Bounds on the magnetization curve of the spin-1/2 Heisenberg antiferromagnet on the bond-decorated triakis triangular lattice, J = (1, 1, 1)

Spins 1/2 sit on the infinite triakis triangular lattice with an extra site on every bond. Its 2D cell has twelve sites (A, B1, B2, C1 to C3, D1 to D6), and C1(0,−1) is C1 shifted by (0,−1) cells. Each cell's 18 bonds form three symmetry classes:
class 1, J₁ = 1: A–C1, A–C1(0,−1), A–C2, A–C2(1,0), A–C3, A–C3(−1,1) (making a connected net)
class 2, J₂ = 1: A–D1, A–D2, A–D3, A–D4, A–D5, A–D6(−1,0) (making six-arm stars)
class 3, J₃ = 1: B1–D1, B1–D2(0,1), B1–D6, B2–D3, B2–D4(0,−1), B2–D5(−1,0) (making three-arm stars)
H = Σ J Sᵢ·Sⱼ − h Σ Sᶻᵢ counts each bond once, with ħ = 1. Bound the ground-state energy per site e at every h ≥ 0, and the field h* at which all spins become polarized.

Decimal bounds and ranges are rounded outwards (lower ends down, upper ends up). Gaps come from the rounded bounds.

Let c₁, c₂, c₃ be the mean of ⟨S·S⟩ over each class, and m that of ⟨Sᶻ⟩, which by site letter is m = (1/12)m(A) + (1/6)m(B) + (1/4)m(C) + (1/2)m(D). Then e = (1/2)c₁ + (1/2)c₂ + (1/2)c₃ − hm. A piece with total spin T has Tᶻ ≤ T, so any rising line under its levels, plotted against T, is an operator inequality in Tᶻ. Averaged over the piece's symmetry copies, it holds for these means in any state. S₁, S₂, … are a piece's spins as listed, and a sum of spins shares its letter with its quantum number.

The bond A–C1 has levels −3/4, 1/4 at T = 0, 1, so c₁ ≥ max[−3/4, m(A) + m(C) − 3/4].
The bond A–D1 likewise gives c₂ ≥ max[−3/4, m(A) + m(D) − 3/4].
The bond B1–D1 likewise gives c₃ ≥ max[−3/4, m(B) + m(D) − 3/4].
(a) On the three-arm star {A, C1, C2, D1}, K = S₂+S₃+S₄ and T = S₁+K give S₁·K = (1/2)T(T+1) − (1/2)K(K+1) − 3/8. Its lowest level for each T is −3/4, −5/4, 3/4 at T = 0, 1, 2, and Tᶻ averages to m(A) + 2m(C) + m(D). So
  2c₁ + c₂ ≥ max[−5/4, 2m(A) + 4m(C) + 2m(D) − 13/4].
(b) On the six-arm star {A, D1, D2, D3, D4, D5, D6(−1,0)}, K = S₂+…+S₇ and T = S₁+K give S₁·K = (1/2)T(T+1) − (1/2)K(K+1) − 3/8. Its lowest level for each T is −1, −3/2, −2, 3/2 at T = 1/2, 3/2, 5/2, 7/2, and Tᶻ averages to m(A) + 6m(D). So
  6c₂ ≥ max[−2, (7/2)m(A) + 21m(D) − 43/4].
(c) The six-arm star {A, C1, C2, C3, C1(0,−1), C2(1,0), C3(−1,1)} has the levels of (b), and Tᶻ averages to m(A) + 6m(C). So
  6c₁ ≥ max[−2, (7/2)m(A) + 21m(C) − 43/4].
(d) The three-arm star {B1, D1, D6, D2(0,1)} has the levels of (a), and Tᶻ averages to m(B) + 3m(D). So
  3c₃ ≥ max[−5/4, 2m(B) + 6m(D) − 13/4].

Minimizing e under these, with c₁ ≤ 1/4, c₂ ≤ 1/4, c₃ ≤ 1/4, |m(A)| ≤ 1/2, |m(B)| ≤ 1/2, |m(C)| ≤ 1/2 and |m(D)| ≤ 1/2, gives a broken line:
h | optimal c₁, c₂, c₃ | optimal m(A), m(B), m(C), m(D) | e ≥
0 to 32/15 | −1/3, −1/3, −5/12 | −1/16, 0, 41/96, 1/3 | −13/24 − (103/384)h
32/15 to 8/3 | −1/3, −1/3, 1/12 | −1/4, 3/8, 11/24, 11/24 | −7/24 − (37/96)h
8/3 to 7 | −1/3, −1/3, 1/4 | −1/2, 1/2, 1/2, 1/2 | −5/24 − (5/12)h
above 7 | 1/4, 1/4, 1/4 | 1/2, 1/2, 1/2, 1/2 | 3/8 − (1/2)h
As e is concave in h, and its slope is at least −1/2, only the corners need proof, each by a positive combination of the inequalities:
  h = 0: e = (1/2)c₂ + (1/2)c₁ + (1/2)c₃ ≥ −1/6 − 1/6 − 5/24 = −13/24
  h = 32/15: e = (1/15)(c₃ − m(B) − m(D)) + (1/15)(2c₁ + c₂ − 2m(A) − 4m(C) − 2m(D)) + (13/30)c₂ + (61/210)c₁ + (2/315)(12c₁ − 7m(A) − 42m(C)) + (13/90)(3c₃ − 2m(B) − 6m(D)) ≥ −1/20 − 13/60 − 13/90 − 61/630 − 43/315 − 169/360 = −401/360
  h = 8/3: e = (1/3)(c₃ − m(B) − m(D)) + (13/42)c₂ + (1/63)(12c₂ − 7m(A) − 42m(D)) + (13/42)c₁ + (1/63)(12c₁ − 7m(A) − 42m(C)) + (1/18)(3c₃ − 2m(B) − 6m(D)) ≥ −1/4 − 13/126 − 43/126 − 13/126 − 43/126 − 13/72 = −95/72
  h = 7: e = (2/3)(−m(B)) + (5/4)(−m(D)) + (1/2)(c₃ − m(B) − m(D)) + (1/24)(12c₂ − 7m(A) − 42m(D)) + (1/24)(12c₁ − 7m(A) − 42m(C)) ≥ −1/3 − 5/8 − 3/8 − 43/48 − 43/48 = −25/8

Trial states give upper bounds. In the cone state the spins have azimuth 0° at A, 0° at B1, 0° at B2, 180° at C1, 180° at C2, 180° at C3, 180° at D1, 180° at D2, 180° at D3, 180° at D4, 180° at D5, 180° at D6 in every cell, and one polar angle θ. So e ≤ −(3/8) sin²θ + (3/8) cos²θ − (1/2)h cos θ, which is least at cos θ = (1/3)h, up to 1.
State 1 has A and B1 down and the rest up: c₁ = −1/4, c₂ = −1/4, c₃ = 0 and m = 1/3, so e ≤ −1/4 − (1/3)h.
State 2 has A down and the rest up: c₁ = −1/4, c₂ = −1/4, c₃ = 1/4 and m = 5/12, so e ≤ −1/8 − (5/12)h.
State 3 has all spins up: c₁ = 1/4, c₂ = 1/4, c₃ = 1/4 and m = 1/2, so e ≤ 3/8 − (1/2)h.

The pieces are added one at a time below. Gaps are relative to 0.375, the size of the trial energy at h = 0. The last column is what the inequalities allow once e is at most the trial energy, before that is rounded.
h | e ≥ from bonds | with (a) | with (b) | with (c) | with (d) | e ≤ | gap | m over its saturated value
0 | −1.125 | −0.875 | −0.771 | −0.709 | −0.542 | −0.375 (cone) | 45% | ≤ 0.70
1 | −1.375 | −1.125 | −1.021 | −0.959 | −0.810 | −0.583 (state 1) | 61% | 0.08 to 0.85
2 | −1.625 | −1.375 | −1.271 | −1.209 | −1.079 | −0.958 (state 2) | 32% | 0.41 to 0.87
3 | −1.875 | −1.625 | −1.521 | −1.459 | −1.459 | −1.375 (state 2) | 22% | 0.60 to 0.88
4 | −2.292 | −2.042 | −1.938 | −1.875 | −1.875 | −1.791 (state 2) | 22% | 0.72 to 0.89
5 | −2.709 | −2.459 | −2.355 | −2.292 | −2.292 | −2.208 (state 2) | 22% | 0.76 to 0.92
6 | −3.125 | −2.875 | −2.771 | −2.709 | −2.709 | −2.625 (state 3) | 22% | 0.78 to 1.00

Above h = 7 the lower bound equals the polarized state's energy, so h* ≤ 7. The cone is lower than that state up to h = 3. Small tilts εu, with u = 9, 0, 0, −2, −2, −2, −1, −1, −1, −1, −1, −1 on A, B1, B2, C1, C2, C3, D1, D2, D3, D4, D5, D6, do better. As Σ(uᵢ − uⱼ)² is 726, 600 and 6 by class, they change a cell's energy by ε²/2 times hΣSᵢuᵢ² − ΣJSᵢSⱼ(uᵢ − uⱼ)² = (99/2)h − 333, which is negative for h < 74/11. So 6.727 ≤ h* ≤ 7.000.